LiB⁶⁺ at a bond length of 0.4: a lower bound from the local energy of a Jastrow function, built term by term from a shortlist

Two electrons move around these fixed nuclei, with positions (x, y, z) in bohr:
  1: charge 5 at (0, 0, −0.071)
  2: charge 3 at (0, 0, 0.329)
E is the ground-state energy. In atomic units, without the constant repulsion between the nuclei, H = −∇²/2 + V, where ∇ acts on the coordinates of both electrons, u is the distance between them, and V is 1/u plus the sum over electrons and nuclei of −(charge)/(distance). Write Δ for ∇².
A variational calculation with many Gaussians gives −37.772, a little above E (computed). The task is to prove a lower bound without a basis set.

Terms that are alike share a coefficient, and are written as sums:
  Σ is over all the nuclei
  Σ_A is over nucleus 1
  Σ_B is over nucleus 2
  Σ_K is over the pair (1, 2), 0.40 apart
Inside a sum, a is an electron's distance from the first nucleus and b from the second. So |∇a| = 1 and Δa = 2/a, and c = ∇a·∇b is the cosine of the angle between the directions to the two nuclei. Also r² = x² + y² + z². A term for one electron stands for its sum over both.
Terms for both electrons depend on u and, inside a sum, on the electrons' distances a₁ and a₂ from the nucleus, on Hylleraas's coordinates s = a₁ + a₂ and t = a₁ − a₂, and on the scalar product h of their positions measured from it. In those terms p = a₁a₂, and c is instead h/p, the cosine of the angle between the electrons. Then
  |∇s|² = 2, |∇t|² = 2, |∇u|² = 2, |∇h|² = (s² + t²)/2, ∇s·∇t = 0, ∇s·∇u = s(1 − c)/u, ∇s·∇h = sc, ∇t·∇u = t(1 + c)/u, ∇t·∇h = −tc, ∇u·∇h = −u, Δs = 2s/p, Δt = −2t/p, Δu = 4/u, Δh = 0.
They may also use w = z/(0.1 + r²), with a subscript for the electron.

The local energy of φ = exp(−S) is
  W = Hφ/φ = V + ΔS/2 − |∇S|²/2.
For any state ψ, integration by parts gives ⟨ψ|H − W|ψ⟩ = ∫|∇ψ − ψ∇φ/φ|²/2 ≥ 0, so E ≥ inf W (Barta's inequality). Here S must be finite inside the region. It may have cusps, but no kink across a surface, which would add a delta function to W. W is concave in the coefficients of S, so optimizing them is a convex problem with one constraint for each configuration, and only a few constraints are active. Adding a multiple of f to S changes W at the rate Δf/2 − ∇S·∇f. It can raise the best bound by at most its coefficient times the sum of these rates, weighted by the active constraints' Lagrange multipliers. Limits are for ε → 0⁺. Where W diverges, the constraint is that its leading coefficient is not negative, and the rates are those of that coefficient. The rates use the printed coefficients. Multipliers and optimized values are only computed. The multipliers add up to 1, apart from those where W diverges, and negligible ones are left out. “Proved” means that W ≥ the bound was verified for all configurations by interval arithmetic on boxes, with 1/r as a coordinate far away, and with each pole bounded through its coefficient. In six dimensions that is costly, so only the last S is proved. To keep it affordable, the optimization holds the coefficient of each pole at a nucleus above 0.06, and that of 1/u above 0.15. The proved bound is rounded down, and the gaps and the final percentage come from the printed energies.

Start with S = α Σ_A(a) + β Σ_B(a), a product of orbitals on all the nuclei. W's poles at the nuclei must not be negative, so α ≥ 5 and β ≥ 3. But far away all the ∇a are parallel, so |∇S|² tends to at least 128, and the best bound is only −64. S needs each cusp only near its own nucleus.

The first new term comes from a scan of logarithms and reciprocals of sums over the nuclei, with constants sized from the charges and the variational calculation. Every candidate in turn is added, with all the coefficients roughly optimized, and one is picked by how much of the gap to the computed E it closes, with a penalty for its length. The other candidates shown are sampled afterwards, favouring those that gain, but leaving out any that beat it or nearly tie.

Round 1. About 70 candidates are tried for a term γf, including these:
  f = ln(2 Σ_A(exp(−2.5a)) + Σ_B(exp(−2.5a))).
  f = ln(Σ(exp(−5a))), for which, with m for the sum, ∇m = Σ((−5 exp(−5a))∇a), Δm = Σ((25 − 10/a) exp(−5a)) and Δf = Δm/m − |∇m|²/m².
  f = ln(Σ(1/(0.3 + a²))), for which, with m for the sum, ∇m = Σ((−2a/(0.3 + a²)²)∇a), Δm = Σ(8a²/(0.3 + a²)³ − 6/(0.3 + a²)²) and Δf = Δm/m − |∇m|²/m².
  f = 1/Σ(1/(1 + a)), for which, with m for the sum, ∇m = Σ((−1/(1 + a)²)∇a), Δm = Σ(2/(1 + a)³ − 2/(a(1 + a)²)) and Δf = 2|∇m|²/m³ − Δm/m².
  f = ln(Σ(exp(−4a))), for which, with m for the sum, ∇m = Σ((−4 exp(−4a))∇a), Δm = Σ((16 − 8/a) exp(−4a)) and Δf = Δm/m − |∇m|²/m².
With all the coefficients optimized again:
  f | best γ | bound
  ln(2 Σ_A(exp(−2.5a)) + Σ_B(exp(−2.5a))) | −2.3 | −39.7
  ln(Σ(exp(−5a))) | −0.59 | −40.4
  ln(Σ(1/(0.3 + a²))) | no gain (meaning under about 1% of what is left to gain)
  1/Σ(1/(1 + a)) | 16 | −41.3
  ln(Σ(exp(−4a))) | −0.87 | −40.3
Keep ln(2 Σ_A(exp(−2.5a)) + Σ_B(exp(−2.5a))), so that S = α Σ_A(a) + β Σ_B(a) + γ ln(2 Σ_A(exp(−2.5a)) + Σ_B(exp(−2.5a))).
Refined further, the optimum has γ ≈ −2.28, β ≈ −0.172 and α ≈ 0.238, and before rounding gives inf W ≈ −39.7 (computed), which leaves a gap of 1.9 to the computed E.
At the optimum, the active constraints are:
  (1) electron 1 at (−0.23, 0, 0), 0.24 from nucleus 1; electron 2 at (0.24, 0, 0), 0.25 from nucleus 1; u ≈ 0.47: multiplier 0.65
  (2) electron 1 at (0.106, 0, −0.058), 0.11 from nucleus 1; electron 2 at (−0.1, 0, 0.48), 0.18 from nucleus 2; u ≈ 0.58: multiplier 0.35
  (3) electron 1 at (ε, 0, −0.071), on nucleus 1; electron 2 at (0.01, 0, 0.58), 0.25 from nucleus 2; u ≈ 0.65: εW → α − 2.11γ − 5 (to three digits), multiplier 0.84

Later terms often gain nothing until others are there, so a larger search, which is not shown, first makes a shortlist. From about 260 simple terms, sized in the same way, it adds many to S, picking each to reduce the mean square of W's shortfall below a goal near the computed E. It then drops the least useful of them until eight are left, and repeats the adding and dropping twice more.
The later rounds go back to the S of round 1, and only decide in what order to add these terms, and when to stop. Each optimizes roughly with every unused one, then fully with the three that look best, and keeps the best of those. Their pairs are tried too, and the best pair is kept instead if it does clearly better and none of the three gains much alone. Only then are the pairs shown, without near-ties. A few other terms are drawn at random for comparison. They are never kept, and are left out if they nearly tie with the best of the three, or beat it.

Round 2. The shortlist has eight candidates for a term δf, and these look best:
  f = (w₁ − w₂)²/(0.3 + u).
  f = ln(Σ(a)), for which, with m for the sum, ∇m = Σ((1)∇a), Δm = Σ(2/a) and Δf = Δm/m − |∇m|²/m².
  f = ln(0.5 + u), Δf = 4/(u(0.5 + u)) − 2/(0.5 + u)².
Another, for comparison:
  f = 1/(0.05 + r²), Δf = 8r²/(0.05 + r²)³ − 6/(0.05 + r²)².
With all the coefficients optimized again:
  f | rates at (1), (2), (3) | weighted sum | best δ | bound
  (w₁ − w₂)²/(0.3 + u) | 110, −3.9, 0 | 70 | 0.0016 | −39.63
  ln(Σ(a)) | −9.5, −2.7, 2.5 | −5.0 | −0.031 | −39.60
  ln(0.5 + u) | −7.1, −4.8, 0 | −6.3 | −0.14 | −39.31
  1/(0.05 + r²) | 260, −170, 0 | 110 | no gain
Keep ln(0.5 + u), so that S = α Σ_A(a) + β Σ_B(a) + γ ln(2 Σ_A(exp(−2.5a)) + Σ_B(exp(−2.5a))) + δ ln(0.5 + u).
Refined further, the optimum has δ ≈ −0.122, γ ≈ −2.28, β ≈ −0.129 and α ≈ 0.284, and before rounding gives inf W ≈ −39.31 (computed), which leaves a gap of 1.5.
At the optimum, the active constraint is:
  (1) electron 1 at (0.113, 0, −0.034), 0.12 from nucleus 1; electron 2 at (0.259, 0, 0.464), 0.29 from nucleus 2; u ≈ 0.52: multiplier 1

Round 3. The shortlist has seven candidates for a term ηf, and these look best:
  f = Σ_A(t²/(1 + s + u)), Δf = Σ_A(4/(1 + s + u) − 4t²/(p(1 + s + u)) − 4t²(2 + c)/(u(1 + s + u)²) − 2st²/(p(1 + s + u)²) + 4st²(1 − c)/(u(1 + s + u)³) + 8t²/(1 + s + u)³).
  f = ln(0.2 Σ_A(exp(−5a)) + Σ_B(exp(−5a))).
  f = Σ_A(t²/(0.5 + u)²), Δf = Σ_A(4/(0.5 + u)² − 4t²/(p(0.5 + u)²) − 8t²(2 + c)/(u(0.5 + u)³) + 12t²/(0.5 + u)⁴).
Others, for comparison:
  f = Σ_A(u³/(1 + s)³), Δf = Σ_A(24u/(1 + s)³ − 18su(1 − c)/(1 + s)⁴ − 6su³/(p(1 + s)⁴) + 24u³/(1 + s)⁵).
  f = Σ_K(ab/(0.05 + a + b)), Δf = Σ_K(2a/(b(0.05 + a + b)) + 2b/(a(0.05 + a + b)) + 2c/(0.05 + a + b) − 2a(2 + c)/(0.05 + a + b)² − 2b(2 + c)/(0.05 + a + b)² + 4ab(1 + c)/(0.05 + a + b)³).
  f = Σ(ln(0.5 + s + u)), Δf = Σ(4/(u(0.5 + s + u)) + 2s/(p(0.5 + s + u)) − 4/(0.5 + s + u)² − 2s(1 − c)/(u(0.5 + s + u)²)).
With all the coefficients optimized again:
  f | rate at (1) | best η | bound
  Σ_A(t²/(1 + s + u)) | −2.4 | −0.28 | −38.98
  ln(0.2 Σ_A(exp(−5a)) + Σ_B(exp(−5a))) | 2.9 | 0.16 | −39.00
  Σ_A(t²/(0.5 + u)²) | −6.5 | −0.12 | −38.84
  Σ_A(u³/(1 + s)³) | 0.77 | 0.26 | −39.13
  Σ_K(ab/(0.05 + a + b)) | −0.44 | −0.23 | −39.20
  Σ(ln(0.5 + s + u)) | −0.85 | −0.049 | −39.27
Keep Σ_A(t²/(0.5 + u)²), so that S = α Σ_A(a) + β Σ_B(a) + γ ln(2 Σ_A(exp(−2.5a)) + Σ_B(exp(−2.5a))) + δ ln(0.5 + u) + η Σ_A(t²/(0.5 + u)²).
Refined further, the optimum has η ≈ −0.127, δ ≈ −0.169, γ ≈ −2.3, β ≈ −0.126 and α ≈ 0.212, and before rounding gives inf W ≈ −38.84 (computed), which leaves a gap of 1.1.
At the optimum, the active constraints are:
  (1) electron 1 at (0.174, 0, −0.072), 0.17 from nucleus 1; electron 2 at (0.223, 0, 0.312), 0.22 from nucleus 2; u ≈ 0.39: multiplier 0.85
  (2) electron 1 at (−0.21, 0.03, 0), 0.22 from nucleus 1; electron 2 at (0.22, 0, 0), 0.23 from nucleus 1; u ≈ 0.43: multiplier 0.15
  (3) electron 1 at (ε, 0, −0.071), on nucleus 1; electron 2 at (0.6/ε, 0, 0.8/ε), far away: εW → α − 2.11γ − 5 (to three digits), multiplier 1.3

Round 4. The shortlist has six candidates for a term ζf, and these look best:
  f = Σ_K(1/(0.02 + ab)), Δf = Σ_K(−2a/(b(0.02 + ab)²) − 2b/(a(0.02 + ab)²) − 2c/(0.02 + ab)² + 2a²/(0.02 + ab)³ + 2b²/(0.02 + ab)³ + 4abc/(0.02 + ab)³).
  f = Σ(t²u/(0.2 + s)³), Δf = Σ(4t²(2 + c)/(u(0.2 + s)³) + 4u/(0.2 + s)³ − 4t²u/(p(0.2 + s)³) + 6st²(c − 1)/(u(0.2 + s)⁴) − 6st²u/(p(0.2 + s)⁴) + 24t²u/(0.2 + s)⁵).
  f = ln(Σ(a)).
Others, for comparison:
  f = 1/(0.05 + r²).
  f = Σ_B(u²/(0.5 + s)), Δf = Σ_B(12/(0.5 + s) − 4s(1 − c)/(0.5 + s)² − 2su²/(p(0.5 + s)²) + 4u²/(0.5 + s)³).
With all the coefficients optimized again:
  f | rates at (1), (2), (3) | weighted sum | best ζ | bound
  Σ_K(1/(0.02 + ab)) | 450, 360, −1000 | −860 | −0.000056 | −38.81
  Σ(t²u/(0.2 + s)³) | 4.5, 4.0, 0 | 4.4 | 0.042 | −38.67
  ln(Σ(a)) | −9.3, −7.0, 2.5 | −5.7 | −0.028 | −38.70
  1/(0.05 + r²) | 170, 220, 0 | 180 | 0.00080 | −38.71
  Σ_B(u²/(0.5 + s)) | 2.8, −2.2, 0 | 2.1 | 0.033 | −38.78
Keep Σ(t²u/(0.2 + s)³), so that S = α Σ_A(a) + β Σ_B(a) + γ ln(2 Σ_A(exp(−2.5a)) + Σ_B(exp(−2.5a))) + δ ln(0.5 + u) + η Σ_A(t²/(0.5 + u)²) + ζ Σ(t²u/(0.2 + s)³).
Refined further, the optimum has ζ ≈ 0.0416, η ≈ −0.126, δ ≈ −0.175, γ ≈ −2.29, β ≈ −0.119 and α ≈ 0.214, and before rounding gives inf W ≈ −38.67 (computed), which leaves a gap of 0.90.
At the optimum, the active constraints are:
  (1) electron 1 at (0.18, 0, −0.08), 0.18 from nucleus 1; electron 2 at (0.24, 0, 0.29), 0.24 from nucleus 2; u ≈ 0.37: multiplier 0.71
  (2) electron 1 at (−0.05, 0.22, −0.01), 0.23 from nucleus 1; electron 2 at (0.23, 0, 0), 0.24 from nucleus 1; u ≈ 0.36: multiplier 0.29
  (3) electron 1 at (ε, 0, −0.071), on nucleus 1; electron 2 at (0.24, 0, 0.38), 0.25 from nucleus 2; u ≈ 0.51: εW → α − 2.11γ − η − 3.02ζ − 5 (to three digits), multiplier 0.83
  (4) electron 1 at (ε, 0, −0.071), on nucleus 1; electron 2 at (0.6/ε, 0, 0.8/ε), far away: εW → α − 2.11γ − 5 (to three digits), multiplier 0.62
  (5) electron 1 at (ε, 0, 0.329), on nucleus 2; electron 2 at (0.33, 0, −0.05), 0.33 from nucleus 1; u ≈ 0.50: εW → β − 1.44γ − 3.02ζ − 3 (to three digits), multiplier 0.45

Round 5. The shortlist has five candidates for a term κf, and these look best:
  f = Σ_K(1/(0.02 + ab)).
  f = ln(Σ(a)).
  f = (w₁ − w₂)²/(0.3 + u).
Others, for comparison:
  f = √(0.05 + r²), Δf = 3/√(0.05 + r²) − r²/((0.05 + r²)√(0.05 + r²)).
  f = ln(10 Σ_A(exp(−10a)) + Σ_B(exp(−10a))).
  f = z/√(0.05 + r²), Δf = 3r²z/((0.05 + r²)²√(0.05 + r²)) − 5z/((0.05 + r²)√(0.05 + r²)).
With all the coefficients optimized again:
  f | rates at (1), (2), (3), (4), (5) | weighted sum | best κ | bound
  Σ_K(1/(0.02 + ab)) | 420, 350, −1000, −1000, −1000 | −1500 | −0.000068 | −38.62
  ln(Σ(a)) | −10, −8.6, 2.5, 2.5, 2.5 | −4.8 | −0.016 | −38.61
  (w₁ − w₂)²/(0.3 + u) | −87, 130, 0, 0, 0 | −24 | no gain
  √(0.05 + r²) | −0.344, 0.792, 0, 0, 0 | −0.015 | no gain
  ln(10 Σ_A(exp(−10a)) + Σ_B(exp(−10a))) | 22.1, 13.5, −9.98, −9.98, −8.45 | 1.3 | no gain
  z/√(0.05 + r²) | 1.8, −0.95, 0, 0, 0 | 1.0 | no gain
Some pairs, as κf + νg:
  f | g | best κ, ν | bound
  Σ_K(1/(0.02 + ab)) | (w₁ − w₂)²/(0.3 + u) | −0.000064, −0.00027 | −38.61
  ln(Σ(a)) | Σ_K(1/(0.02 + ab)) | −0.015, −0.000050 | −38.57
  ln(Σ(a)) | (w₁ − w₂)²/(0.3 + u) | −0.017, −0.00011 | −38.61
Keep ln(Σ(a)) and Σ_K(1/(0.02 + ab)), so that S = α Σ_A(a) + β Σ_B(a) + γ ln(2 Σ_A(exp(−2.5a)) + Σ_B(exp(−2.5a))) + δ ln(0.5 + u) + η Σ_A(t²/(0.5 + u)²) + ζ Σ(t²u/(0.2 + s)³) + κ ln(Σ(a)) + ν Σ_K(1/(0.02 + ab)).
Refined further, the optimum has ν ≈ −0.0000505, κ ≈ −0.0153, ζ ≈ 0.0372, η ≈ −0.139, δ ≈ −0.176, γ ≈ −2.26, β ≈ −0.0894 and α ≈ 0.288, and before rounding gives inf W ≈ −38.57 (computed), which leaves a gap of 0.80.
At the optimum, the active constraints are:
  (1) electron 1 at (0.17, 0, −0.08), 0.17 from nucleus 1; electron 2 at (0.2, 0, 0.3), 0.20 from nucleus 2; u ≈ 0.38: multiplier 0.64
  (2) electron 1 at (−0.07, 0, −0.04), 0.077 from nucleus 1; electron 2 at (5.4, 0, −0.4), 5.4 from nuclei 1 and 2; u ≈ 5.5: multiplier 0.26
  (3) electron 1 at (−0.04, 0.19, 0), 0.21 from nucleus 1; electron 2 at (0.2, 0, 0), 0.21 from nucleus 1; u ≈ 0.31: multiplier 0.1
  (4) electron 1 at (ε, 0, 0.329), on nucleus 2; electron 2 at (0.03, 0, −0.17), 0.10 from nucleus 1; u ≈ 0.50: εW → β − 1.44γ − 3.02ζ + 2.5κ − 1000ν − 3 (to three digits), multiplier 0.29

Round 6. The shortlist has three candidates for a term τf, including these:
  f = (w₁ − w₂)²/(0.3 + u).
  f = Σ_A(t²/(1 + s + u)).
Others, for comparison:
  f = Σ_B(u²/(0.5 + s)).
  f = z²/(0.02 + r²), Δf = 2/(0.02 + r²) − 14z²/(0.02 + r²)² + 8r²z²/(0.02 + r²)³.
  f = Σ(t²/(0.5 + u)²), Δf = Σ(4/(0.5 + u)² − 4t²/(p(0.5 + u)²) − 8t²(2 + c)/(u(0.5 + u)³) + 12t²/(0.5 + u)⁴).
One more from the shortlist is left out, because its weighted sum of rates is unreliable.
With all the coefficients optimized again:
  f | rates at (1), (2), (3), (4) | weighted sum | best τ | bound
  (w₁ − w₂)²/(0.3 + u) | −120, 14, 170, 0 | −56 | no gain
  Σ_A(t²/(1 + s + u)) | 0.38, −11, 1.2, 0 | −2.5 | −0.15 | −38.34
  Σ_B(u²/(0.5 + s)) | 2.7, −15, 0.98, −0.25 | −2.1 | −0.0085 | −38.56
  z²/(0.02 + r²) | 5.0, 28, 34, 0 | 14 | 0.0079 | −38.48
  Σ(t²/(0.5 + u)²) | 0.27, −1.2, 6.2, −1.0 | 0.19 | no gain
Keep Σ_A(t²/(1 + s + u)), so that S = α Σ_A(a) + β Σ_B(a) + γ ln(2 Σ_A(exp(−2.5a)) + Σ_B(exp(−2.5a))) + δ ln(0.5 + u) + η Σ_A(t²/(0.5 + u)²) + ζ Σ(t²u/(0.2 + s)³) + κ ln(Σ(a)) + ν Σ_K(1/(0.02 + ab)) + τ Σ_A(t²/(1 + s + u)).
Refined further, the optimum has τ ≈ −0.151, ν ≈ −0.000127, κ ≈ −0.0545, ζ ≈ 0.0382, η ≈ −0.105, δ ≈ −0.177, γ ≈ −2.21, β ≈ 0.0206 and α ≈ 0.403, and before rounding gives inf W ≈ −38.34 (computed), which leaves a gap of 0.57.
At the optimum, the active constraints are:
  (1) electron 1 at (0.157, 0, −0.089), 0.16 from nucleus 1; electron 2 at (0.224, 0, 0.232), 0.24 from nucleus 2; u ≈ 0.33: multiplier 0.4
  (2) electron 1 at (−0.22, 0, −0.07), 0.22 from nucleus 1; electron 2 at (1/ε, 0, 0.2/ε), far away: multiplier 0.23
  (3) electron 1 at (−0.018, 0.114, −0.039), 0.12 from nucleus 1; electron 2 at (0.228, 0, 0.029), 0.25 from nucleus 1; u ≈ 0.28: multiplier 0.19
  (4) electron 1 at (−0.06, 0, −0.02), 0.079 from nucleus 1; electron 2 at (0.27, 0, 0.03), 0.29 from nucleus 1; u ≈ 0.33: multiplier 0.12
  (5) electron 1 at (0.008, 0, 0.377), 0.049 from nucleus 2; electron 2 at (0.159, 0, −0.114), 0.16 from nucleus 1; u ≈ 0.51: multiplier 0.06
  (6) electron 1 at (ε², 0, −0.071), on nucleus 1; electron 2 at (0.9ε, 0, −0.071 − 0.3ε), on nucleus 1; u → 0: ε²W → α − 2.11γ + 2.5κ − 1000ν − 5 (to three digits), multiplier 0.24

Round 7. The shortlist has two candidates for a term ξf:
  f = ln(0.2 Σ_A(exp(−5a)) + Σ_B(exp(−5a))).
  f = (w₁ − w₂)²/(0.3 + u).
Others, for comparison:
  f = Σ_B(ln(0.2 + s)), Δf = Σ_B(2s/(p(0.2 + s)) − 2/(0.2 + s)²).
  f = Σ_B(t²/((0.3 + s)(0.3 + u))).
With all the coefficients optimized again:
  f | rates at (1), (2), (3), (4), (5), (6) | weighted sum | best ξ | bound
  ln(0.2 Σ_A(exp(−5a)) + Σ_B(exp(−5a))) | 0.64, 38, −2.9, −15, −68, −3.0 | 1.8 | 0.030 | −38.31
  (w₁ − w₂)²/(0.3 + u) | −170, 0, 170, 200, −150, 0 | −21 | no gain
  Σ_B(ln(0.2 + s)) | −0.99, 0, 0.77, 3.0, 17, 0 | 1.1 | 0.020 | −38.32
  Σ_B(t²/((0.3 + s)(0.3 + u))) | 1.1, 0, 3.3, 2.3, −19, 0 | 0.20 | no gain
One pair, as ξf + θg:
  f | g | best ξ, θ | bound
  ln(0.2 Σ_A(exp(−5a)) + Σ_B(exp(−5a))) | (w₁ − w₂)²/(0.3 + u) | 0.084, −0.0013 | −38.22
Keep ln(0.2 Σ_A(exp(−5a)) + Σ_B(exp(−5a))) and (w₁ − w₂)²/(0.3 + u), so that S = α Σ_A(a) + β Σ_B(a) + γ ln(2 Σ_A(exp(−2.5a)) + Σ_B(exp(−2.5a))) + δ ln(0.5 + u) + η Σ_A(t²/(0.5 + u)²) + ζ Σ(t²u/(0.2 + s)³) + κ ln(Σ(a)) + ν Σ_K(1/(0.02 + ab)) + τ Σ_A(t²/(1 + s + u)) + ξ ln(0.2 Σ_A(exp(−5a)) + Σ_B(exp(−5a))) + θ(w₁ − w₂)²/(0.3 + u).
Refined further, the optimum has θ ≈ −0.00129, ξ ≈ 0.0838, τ ≈ −0.153, ν ≈ −0.000189, κ ≈ −0.0635, ζ ≈ 0.0352, η ≈ −0.11, δ ≈ −0.176, γ ≈ −2.41, β ≈ 0.162 and α ≈ 0.191, and before rounding gives inf W ≈ −38.22 (computed), which leaves a gap of 0.45.

With the coefficients rounded one at a time, optimizing the rest again, and with room left for the interval arithmetic,
  S = 0.21 Σ_A(a) + 0.158 Σ_B(a) − 2.397 ln(2 Σ_A(exp(−2.5a)) + Σ_B(exp(−2.5a))) − 0.18 ln(0.5 + u) − 0.12 Σ_A(t²/(0.5 + u)²) + 0.04 Σ(t²u/(0.2 + s)³) − 0.063 ln(Σ(a)) − 0.0002 Σ_K(1/(0.02 + ab)) − 0.15 Σ_A(t²/(1 + s + u)) + 0.08 ln(0.2 Σ_A(exp(−5a)) + Σ_B(exp(−5a))) − 0.0013(w₁ − w₂)²/(0.3 + u)
is proved to give E ≥ −38.27. Without the electrons' repulsion the energy would be −40.87 (computed), so the bound recovers about 84% of what the repulsion adds.